Three different atoms in a one-dimensional trap

Atoms A, B and C of masses 2, 4 and 3 move on a continuous line, each in a harmonic trap with ħ = ω = 1. Pairs repel by gδ(x − x′), with g(AB) = 10, g(AC) = 5 and g(BC) = 5. E is the second level of odd parity of the internal motion, without the centre of mass's ½.

Bounds are rounded outwards (lower ones down, upper ones up). Gaps come from the printed numbers.

In mass-scaled coordinates this is a plane oscillator, where a pair of reduced mass μ makes a δ line of strength γ = g√μ: 10√(4/3) = 11.547 for AB, 5√(6/5) = 5.4772 for AC and 5√(12/7) = 6.5465 for BC. Each ordering fills a wedge of angle φ, with cos²φ = (4/3) × (6/5)/2² = 2/5 (50.768°) for BAC, cos²φ = (4/3) × (12/7)/4² = 1/7 (67.792°) for ABC and cos²φ = (6/5) × (12/7)/3² = 8/35 (61.439°) for ACB. Free levels are 2, 2, 4, 4, 4, 4, 6, 6, …, and hard cores on all three pairs give 1 + 180°/61.439° in ACB, so 2 ≤ E ≤ 3.930.

In the free states with (1, 0) and (0, 1) quanta along and across AB, √π V = 11.547 × [[1, 0], [0, 0]] + 5.4772 × [[2/5, 0.4899], [0.4899, 3/5]] + 6.5465 × [[1/7, −0.3499], [−0.3499, 6/7]] ≈ [[14.673, 0.393], [0.393, 8.898]], with eigenvalues 8.871 and 14.700, so first order estimates 2 + 14.700/√π = 10.294, beyond even the hard-core value.

Weinstein weakens each line by letting it act on only n Hermite modes. With G their free resolvent, each negative eigenvalue of 1/γ + G(ε) is a level lifted above ε. Take ε = 3.46 and the mode x exp(−x²/2), which leaves 1.96 for the motion across. On one line G = Γ(−0.73)/2Γ(−0.23) = 0.43892. Between lines whose directions differ by θ, √π G = Σⱼ C(2j, j) 4⁻ʲ cos²ʲ⁻¹θ (cos²θ − 2j sin²θ)/(2j + 2 − ε):
AB and AC, θ = 50.768°: √(2/5) × [−1/1.46 − (2/5)/0.54 − (3/10)/2.54 − (4/25)/4.54 − (77/1000)/6.54 + …], so the whole series gives G = −0.56995
AB and BC, θ = 67.792°: √(1/7) × [−1/1.46 − (11/14)/0.54 − (69/392)/2.54 − (25/784)/4.54 − 0.00535/6.54 + …], so G = −0.47281
AC and BC, θ = 180° − 61.439°: −√(8/35) × [−1/1.46 − (23/35)/0.54 − (12/49)/2.54 − (88/1225)/4.54 − 0.0194/6.54 + …], so G = 0.54427.
On AB, AC and BC, 1/γ + G = [[0.08660 + 0.43892, −0.56995, −0.47281], [−0.56995, 0.18257 + 0.43892, 0.54427], [−0.47281, 0.54427, 0.15275 + 0.43892]], with eigenvalues −0.0014, 0.099 and 1.64. Of two free levels under 3.46, one can stay, so E ≥ 3.46. At 3.51, [[0.594, −0.590, −0.500], [−0.590, 0.690, 0.572], [−0.500, 0.572, 0.660]] lifts zero of two, too few.

Rayleigh–Ritz with polynomials in each wedge's polar coordinates gives upper bounds. Gaps are relative to the shift from 2, about 1.65.
n | trial functions | lower | upper | gap | time
1 | hard cores | 3.46 | 3.93 | 28% | 0.11 s
2 | 18 | 3.644 | 3.697 | 3.2% | 0.12 s
4 | 60 | 3.65089 | 3.65150 | 0.037% | 0.14 s
8 | 126 | 3.651411 | 3.651480 | 0.0042% | 0.19 s
16 | 270 | 3.6514701 | 3.6514794 | 0.00056% | 0.40 s
32 | 432 | 3.6514779 | 3.6514794 | 9.1×10⁻⁵% | 0.96 s
So 3.6514779 ≤ E ≤ 3.6514794. Eight modes give 3.534 without AB (whose trial ⟨V⟩ is 0.042), 3.445 without AC (whose trial ⟨V⟩ is 0.183) and 3.628 without BC (whose trial ⟨V⟩ is 0.023).

The same methods enclose the other low levels of this symmetry.
level | free | bounds (lower at n = 8) | all cores hard
lowest | 2 | [3.415301, 3.415381] | 1 + 180°/67.792° ≈ 3.655 in ABC
third | 4 | [4.301467, 4.301482] | 1 + 180°/50.768° ≈ 4.546 in BAC
fourth | 4 | [5.35948, 5.35983] | 3 + 180°/67.792° ≈ 5.655 in ABC
fifth | 4 | [5.60425, 5.60458] | 3 + 180°/61.439° ≈ 5.930 in ACB
sixth | 4 | [6.012450, 6.012453] | 1 + 360°/67.792° ≈ 6.310 in ABC

Scaling all couplings:
g(AB), g(AC), g(BC) | lower at n = 16 | upper
1, 0.5, 0.5 | 2.6201034 | 2.6201052
5, 2.5, 2.5 | 3.4258815 | 3.4258915
20, 10, 10 | 3.7826295 | 3.7826376
100, 50, 50 | 3.8990597 | 3.8990670